Handy–Bessis bounds for the asymmetric double well x⁶ + 0.5x³ − 0.5x²

A particle on the whole line has H = p² + V, with V = x⁶ + 0.5x³ − 0.5x² and ħ = 2m = 1. V has a local minimum of −0.316 at x ≈ −0.775; a local minimum of −0.0478 at x ≈ 0.471; a local maximum of 0 at x = 0. Bound the lowest level, E₀.

Bounds, including derived ones, are rounded outwards (lower ones down, upper ones up). Widths come from the printed numbers.

The lowest state has no node, so μₜ = ∫xᵗψ dx are the moments of a positive measure. For a test function h, (H − E)h = R with
  R = −h″ + (x⁶ + 0.5x³ − 0.5x² − E)h.
At E = E₀, ∫Rψ dx = 0. Taking h = xᵗ gives
  μₜ₊₆ + 0.5μₜ₊₃ − 0.5μₜ₊₂ − Eμₜ − t(t − 1)μₜ₋₂ = 0
With μ₀ = 1, in terms of E, μ₁, μ₂, μ₃, μ₄ and μ₅,
  μ₆ = E + 0.5μ₂ − 0.5μ₃
  μ₇ = Eμ₁ + 0.5μ₃ − 0.5μ₄
  μ₈ = 2 + Eμ₂ + 0.5μ₄ − 0.5μ₅
  μ₉ = −0.5E + 6μ₁ − 0.25μ₂ + 0.25μ₃ + Eμ₃ + 0.5μ₅

Their Hankel matrix must be positive. For instance,
  μ₄μ₆ − μ₅² = Eμ₄ + 0.5μ₂μ₄ − 0.5μ₃μ₄ − μ₅² ≥ 0
  μ₆μ₈ − μ₇² = 2E + μ₂ + E²μ₂ − μ₃ + 0.5Eμ₄ − 0.5Eμ₅ − E²μ₁² − Eμ₁μ₃ + Eμ₁μ₄ + 0.5Eμ₂² − 0.5Eμ₂μ₃ + 0.25μ₂μ₄ − 0.25μ₂μ₅ − 0.25μ₃² + 0.25μ₃μ₄ + 0.25μ₃μ₅ − 0.25μ₄² ≥ 0
Where that fails, some h has R > 0, which the integral above forbids at E₀. At E = 0.4,
  h = x⁴ + x³ − 9x² − 4x + 23.5
  h″ = 12x² + 6x − 18
  R = x¹⁰ + x⁹ − 9x⁸ − 3.5x⁷ + 23.5x⁶ − 5x⁵ + 2.1x⁴ + 13.35x³ − 20.15x² − 4.4x + 8.6
R is positive, with minimum 0.24 at x ≈ −0.809. As h > 0 too, the local energy E + R/h exceeds E, and E₀ > 0.4 (Barta).
At E = 1.5,
  h = x⁶ − 15x⁴ + 80x² + 10x − 110
  h″ = 30x⁴ − 180x² + 160
  R = x¹² − 15x¹⁰ + 0.5x⁹ + 79.5x⁸ + 2.5x⁷ − 104x⁶ + 40x⁵ − 42.5x⁴ − 60x³ + 115x² − 15x + 5
R is positive, with minimum 4.5 at x ≈ 0.0692. Here h changes sign at x ≈ −1.64 and 1.30. Kept only where h < 0, so that hR < 0, the test function is a trial state of energy below E, so E₀ < 1.5.
The table has the best bounds found as more moments are used, each with an exactly checked h. Diagonalization guides the search for E. The interval's width is relative to the first excitation energy, E₁ − E₀ ≈ 2.98.

moments up to | matrix size | E₀ | width | seconds
x⁶ | 4 | ≥ −0.4 | — | 0.02
x⁸ | 5 | ≥ −0.4 | — | 0.03
x¹⁰ | 6 | ≥ 0.55 | — | 0.03
x¹² | 7 | [0.77, 1.31] | 0.18 | 0.04
x¹⁴ | 8 | [0.78, 1.03] | 0.084 | 0.05
x¹⁶ | 9 | [0.90, 1.014] | 0.038 | 0.06
x²⁰ | 11 | [0.949, 0.9707] | 0.0073 | 0.09
x²⁴ | 13 | [0.9659, 0.9694] | 0.0012 | 0.1
x²⁸ | 15 | [0.96654, 0.96696] | 1.4×10⁻⁴ | 0.2
x³² | 17 | [0.966754, 0.966813] | 2.0×10⁻⁵ | 0.2
x⁴⁰ | 21 | [0.9667952, 0.96679648] | 4.3×10⁻⁷ | 0.4

Any positive factor may multiply both the measure and the test function, which changes the recursion. With moments up to x¹⁴, and factors scaled to the diagonalized state's size:

factor | E₀ | width
exp(−0.3x²) | [0.89, 1.06] | 0.057
exp(−0.8x²) | [0.939, 1.09] | 0.051
exp(−2x²) | [0.927, 1.06] | 0.045
exp(−0.2x⁴) | [0.943, 1.04] | 0.033
exp(−0.5x⁴) | ≤ 0.994 | —
exp(−x⁴) | ≤ 1.16 | —

With the factor exp(−0.2x⁴),
  R = −h″ + 1.6x³h′ + (0.36x⁶ + 0.5x³ + 1.9x² − E)h
  0.36μₜ₊₆ + 0.5μₜ₊₃ + 0.1(16t + 19)μₜ₊₂ − Eμₜ − t(t − 1)μₜ₋₂ = 0
At E = 0.93,
  h = x⁸ − 7x⁶ + 24x⁴ + 3x³ − 67x² − 16x + 143
  h′ = 8x⁷ − 42x⁵ + 96x³ + 9x² − 134x − 16
  h″ = 56x⁶ − 210x⁴ + 288x² + 18x − 134
  R = 0.36x¹⁴ − 2.52x¹² + 0.5x¹¹ + 23.34x¹⁰ − 2.42x⁹ − 105.55x⁸ + 6.24x⁷ + 202.69x⁶ − 13.4x⁵ − 162.02x⁴ + 12.71x³ + 46.01x² − 3.12x + 1.01
R is positive, with minimum 0.89 at x ≈ −0.863. Also h > 0, so E₀ > 0.93.
At E = 1.07,
  h = x⁶ − 6x⁴ − x³ + 21x² + 5x − 43
  h′ = 6x⁵ − 24x³ − 3x² + 42x + 5
  h″ = 30x⁴ − 72x² − 6x + 42
  R = 0.36x¹² − 2.16x¹⁰ + 0.14x⁹ + 19.06x⁸ − 1.2x⁷ − 66.85x⁶ + 3.8x⁵ + 86.02x⁴ − 2.93x³ − 32.17x² + 0.65x + 4.01
R is positive, with minimum 0.30 at x ≈ −0.501. Here h changes sign at x ≈ −1.91 and 1.82, so E₀ < 1.07.

moments up to | E₀ with this factor | width | seconds
x⁶ | ≥ −0.1 | — | 0.02
x⁸ | [−0.1, 1.7] | 0.60 | 0.03
x¹⁰ | [0.78, 1.7] | 0.31 | 0.04
x¹² | [0.79, 1.05] | 0.087 | 0.05
x¹⁴ | [0.943, 1.04] | 0.033 | 0.06
x¹⁶ | [0.944, 0.974] | 0.010 | 0.06
x²⁰ | [0.9647, 0.9675] | 9.4×10⁻⁴ | 0.1
x²⁴ | [0.96662, 0.96686] | 8.1×10⁻⁵ | 0.1
x²⁸ | [0.966781, 0.9668006] | 6.6×10⁻⁶ | 0.2
x³² | [0.9667948, 0.96679641] | 5.4×10⁻⁷ | 0.3
x⁴⁰ | [0.96679603, 0.96679605] | 6.7×10⁻⁹ | 0.4

E₀ is concave in the coefficient of x³ in V, with slope ⟨x³⟩. The same method gives E₀ ≥ 0.9791213 at 0.3 and E₀ ≥ 0.9480913 at 0.7. The chords to E₀ ≤ 0.96679605 at 0.5 put ⟨x³⟩ in [−0.094, −0.061], and diagonalization gives −0.077.

Perturbation theory about the oscillator 2.56x², whose lowest state is exp(−0.8x²), multiplies that state by 1 + h₁ + h₂ + …, with
  h₁ = (−12000x + 30627x² − 6400x³ − 15000x⁴ − 6400x⁶)/122880
Its partial sums, of the terms as rounded, compare with the best bounds on E₀ as follows.

order | energy term | sum | (sum − nearer bound)/(E₁ − E₀)
0 and 1 | 22559/20480 ≈ 1.102 | 1.102 | 0.045
2 | ≈ −0.508 | 0.594 | −0.13
3 | ≈ 3.766 | 4.360 | 1.1
4 | ≈ −54.068 | −49.708 | −17

Let E* be the lowest level for V = x⁶ + 0.25x³ − 0.5x². With test functions exp(−0.2x⁴) h,
  R = −h″ + 1.6x³h′ + (0.36x⁶ + 0.25x³ + 1.9x² − E)h
  0.36μₜ₊₆ + 0.25μₜ₊₃ + 0.1(16t + 19)μₜ₊₂ − Eμₜ − t(t − 1)μₜ₋₂ = 0
  μ₆ = (100E − 190μ₂ − 25μ₃)/36
  μ₇ = (100Eμ₁ − 350μ₃ − 25μ₄)/36
  μ₈ = (200 + 100Eμ₂ − 510μ₄ − 25μ₅)/36
At E = 0.7,
  h = x⁴ − 6x² + 17
  h′ = 4x³ − 12x
  h″ = 12x² − 12
  R = 0.36x¹⁰ − 2.16x⁸ + 0.25x⁷ + 14.42x⁶ − 1.5x⁵ − 31.3x⁴ + 4.25x³ + 24.5x² + 0.1
R is positive, with minimum 0.10 at x = 0. Also h > 0, so E* > 0.7.
At E = 1.1,
  h = x⁶ − 6x⁴ − 0.5x³ + 20x² + 2x − 38.7
  h′ = 6x⁵ − 24x³ − 1.5x² + 40x + 2
  h″ = 30x⁴ − 72x² − 3x + 40
  R = 0.36x¹² − 2.16x¹⁰ + 0.07x⁹ + 18.7x⁸ − 0.78x⁷ − 64.957x⁶ + 1.65x⁵ + 79.1x⁴ − 2.125x³ − 23.53x² + 0.8x + 2.57
R is positive, with minimum 0.34 at x ≈ −0.434. Here h changes sign at x ≈ −1.87 and 1.85, so E* < 1.1.
Moments up to x⁴⁰ put E* in [0.98122819, 0.98122821], and E* − E₀ in [0.01443214, 0.01443218].